A local energy with a node for an exponential well

A particle in three dimensions has H = −∇² + V with V = −60e^(−r) (ħ²/2m = 1). E₀ < E₁ < … are its levels among s states. Bound the excited level E₁.

Bounds are rounded outwards (lower ones down, upper ones up). Gaps and percentages come from the rounded numbers as printed.

On u = rψ, with u(0) = 0, H acts as −u″ + Vu. Put z = 1 − e^(−r) ∈ (0, 1), so that z′ = 1 − z and V = 60z − 60.

Let ξ = P exp(−∫W dr) have one node. States that vanish at ξ's node form a subspace of codimension one, on which Barta's argument works on each side, so E₁ ≥ inf U with U = Hξ/ξ = V + W′ − W² + (2WP′ − P″)/P. W is chosen to cancel the pole, and primes mean d/dr.

Take P = z − 2/5 and W = 5z − 1/z. Then
  2WP′ − P″ = −2/z + 3 + 9z − 10z² = (5/z + 5 − 10z)(z − 2/5)
  V + W′ − W² = −1/z − 45 + 55z − 25z²
  U = 4/z − 40 + 45z − 25z²
  z(U + 16) = 4 − 24z + 45z² − 25z³ = 25(1 − z)(z − 2/5)² ≥ 0
so E₁ ≥ −16.

Upper bound. The eigenvalues of H on any two-dimensional subspace, its Ritz values, lie above E₀ and E₁ in turn. Take φ = z e^(−3r/2) and the orthogonal χ = (z − 1/2)φ. Matrix elements are taken as (g, Hh) = ∫(g′h′ + Vgh). Averaging over the normalized φ², ⟨zⁿ⁺¹⟩/⟨zⁿ⟩ = (n + 3)/(n + 6), so ⟨1/z²⟩ = 10, ⟨1/z⟩ = 5/2, ⟨z⟩ = 1/2, ⟨z²⟩ = 2/7 and ⟨z³⟩ = 5/28. Then
  (φ, Hφ) = ⟨1/z² − 5/z − 215/4 + 60z⟩ = 10 − 25/2 − 215/4 + 30 = −105/4
  (φ, Hχ) = ⟨−1/(2z²) + 9/(2z) + 147/8 − 325z/4 + 60z²⟩ = −5 + 45/4 + 147/8 − 325/8 + 120/7 = 8/7
  (χ, Hχ) = ⟨1/(4z²) − 13/(4z) − 15/16 + 209z/4 − 431z²/4 + 60z³⟩ = 5/2 − 65/8 − 15/16 + 209/8 − 431/14 + 75/7 = −57/112
  ‖χ‖² = ⟨1/4 − z + z²⟩ = 1/4 − 1/2 + 2/7 = 1/28
The Ritz values solve (E + 105/4)(E + 57/4) = 256/7, so E₀ ≤ −81/4 − √(6² + 256/7) = −81/4 − 2√889/7 < −28.7 and E₁ ≤ −81/4 + √(6² + 256/7) = 2√889/7 − 81/4 < −11.7.

So −16.0 ≤ E₁ ≤ −11.7, a gap of 28% of the spacing E₁ − E₀ (15.5). Numerically (uncertified) E₁ ≈ −14.25. On the same scale the lower bound misses it by 11%, and the upper by 16%.